Density-matrix conditions for a six-site cluster with seven bonds in the Hubbard model

The six sites have one orbital each, and the seven bonds are 1–2–3–4–5–6, 1–6 and 2–4. The Hamiltonian is H = −Σ tᵢⱼhᵢⱼ + U Σ nᵢ↑nᵢ↓, where hᵢⱼ = Σσ (c†ᵢσ cⱼσ + h.c.) hops along a bond. The hopping tᵢⱼ is −0.3 on 1–2 and 4–5, and −1 on the other bonds, with U = 4.

We bound E₀, the lowest energy of this finite lattice model with four electrons and any spin, by minimizing ⟨H⟩ under conditions that every two-electron density matrix obeys. The dual solutions are verified in interval arithmetic.

Bounds are rounded outwards (lower ones down, upper ones up). Gaps, gains and their percentages come from the printed numbers.

The one-electron levels are −1.456, −1.083, −0.973, 0.083, 1.373 and 2.056, so four free electrons close a shell below a gap of 0.110. The best determinant found, with Sᶻ = 1, gives E₀ ≤ −3.7146 and a numerical eigenvector of spin 1 over 225 determinants gives E₀ ≤ −4.0785, a correlation energy of 0.3639.

Averaged over spin rotations and the symmetry (1↔5, 2↔4), the one- and two-electron density matrices have 204 distinct entries, which fix ⟨H⟩ and are tied by ⟨Σnᵢ⟩ = 4 and ⟨c†c(Σnᵢ − 4)⟩ = 0. Condition D asks for ⟨A†A⟩ ≥ 0 for every combination A of products cc, which gives blocks of 21 singlet and 15 triplet pairs. Alone, it lets all 6 electron pairs take the ground state of two electrons with the one-body terms divided by 3. That energy is at least −0.8299 for a singlet and −0.8465 for a triplet, so E₀ ≥ 6×(−0.8465) = −5.0790.

Q does the same for c†c†, and G for c†c less a constant, with 36 charge and 36 spin operators. T1 and T2 ask for ⟨A†A + AA†⟩ ≥ 0 with A made of ccc or of c†cc, in which three-electron terms cancel; T2 has 216 spin-½ and 90 spin-3/2 operators. Symmetry splits the blocks further.

conditions | largest block | seconds | E₀ ≥ | gap/correlation energy
DQ | 13 | 0.07 | −4.363 | 78%
DG | 20 | 0.1 | −4.1352 | 16%
DQG | 20 | 0.1 | −4.1160 | 10%
DQG + T1 | 36 | 0.3 | −4.0969 | 5.1%
DQG + T2 terms within a bond | 25 | 0.2 | −4.1123 | 9.3%
DQG + T2 terms on any two sites | 52 | 0.2 | −4.1058 | 7.5%
DQG + T1 + T2 | 112 | 1.5 | −4.0808 | 0.63%

The optima found violate the missing conditions by these lowest eigenvalues, for A with a unit vector of coefficients over distinct products of spin orbitals.

optimum | Q (singlet, triplet) | G (charge, spin) | T1 (spin ½, 3/2) | T2 (spin ½, 3/2)
D | −1.0, ≈ 0 | −2.0, ≈ 0 | −1.0, ≈ 0 | −2.0, ≈ 0
DQ | imposed | −0.16, −0.13 | −0.092, −0.041 | −0.19, −0.15
DG | −0.063, ≥ 0 | imposed | −0.073, −0.010 | −0.098, −0.031
DQG | imposed | imposed | −0.018, −0.0071 | −0.043, −0.031
DQG + T1 | imposed | imposed | imposed | −0.010, −0.026

A most violated T2 operator at the DQG optimum has 2%, 56% and 42% of its weight on one, two and three sites. Of the 0.0352 that T1 and T2 gain together, T1 alone brings 54% and T2 within bonds 11%. Taking one block out of DQG lowers its unrounded bound by 0.845 for D's singlets, 0.046 for G's spin block, 0.019 for Q's singlets, 0.012 for G's charge block and 0.008 for D's triplets, and by under 0.001 for Q's triplets. Some of the uncertified optimal moments compare with the symmetry-averaged trial state's as follows.

moment | DQ | DQG | all five | trial state
⟨n₁⟩ | 0.624 | 0.632 | 0.636 | 0.636
⟨n₂⟩ | 0.659 | 0.668 | 0.661 | 0.660
⟨n₃⟩ | 0.683 | 0.679 | 0.674 | 0.673
⟨n₆⟩ | 0.752 | 0.720 | 0.733 | 0.735
⟨n₁↑n₁↓⟩ | 0.007 | 0.015 | 0.018 | 0.019
⟨n₂↑n₂↓⟩ | 0.001 | 0.002 | 0.001 | 0.001
⟨n₃↑n₃↓⟩ | 0.002 | 0.002 | 0.001 | 0.001
⟨n₆↑n₆↓⟩ | 0.033 | 0.056 | 0.065 | 0.066
⟨h₁₂⟩ | −0.362 | −0.367 | −0.271 | −0.260
⟨h₁₆⟩ | −1.197 | −1.147 | −1.188 | −1.191
⟨h₂₃⟩ | −0.682 | −0.674 | −0.666 | −0.665
⟨h₂₄⟩ | −0.595 | −0.625 | −0.636 | −0.636
⟨S₁·S₂⟩ | −0.035 | −0.054 | −0.013 | −0.008
⟨S₁·S₆⟩ | −0.308 | −0.208 | −0.223 | −0.224
⟨S₂·S₃⟩ | 0.081 | 0.064 | 0.077 | 0.079
⟨S₂·S₄⟩ | 0.100 | 0.072 | 0.080 | 0.082
natural occupation 1 | 1.848 | 1.779 | 1.806 | 1.808
natural occupation 2 | 1.000 | 1.031 | 1.005 | 1.002
natural occupation 3 | 0.994 | 0.978 | 0.997 | 0.999
natural occupation 4 | 0.082 | 0.137 | 0.126 | 0.125

As U varies, the first three rungs give these lower bounds.

U | best determinant | trial spin | E₀ ≤ | DQ | DG | DQG | last gap/correlation energy
−4 | −9.784 | 0 | −10.400 | −25.076 | −10.417 | −10.417 | 2.8%
1 | −4.5759 | 1 | −4.6222 | −4.680 | −4.6284 | −4.6262 | 8.6%
2 | −4.204 | 1 | −4.377 | −4.522 | −4.397 | −4.390 | 7.5%
4 | −3.7146 | 1 | −4.0785 | −4.363 | −4.1352 | −4.1160 | 10%
8 | −3.458 | 1 | −3.817 | −4.243 | −3.933 | −3.907 | 25%
16 | −3.436 | 1 | −3.647 | −4.172 | −3.816 | −3.791 | 68%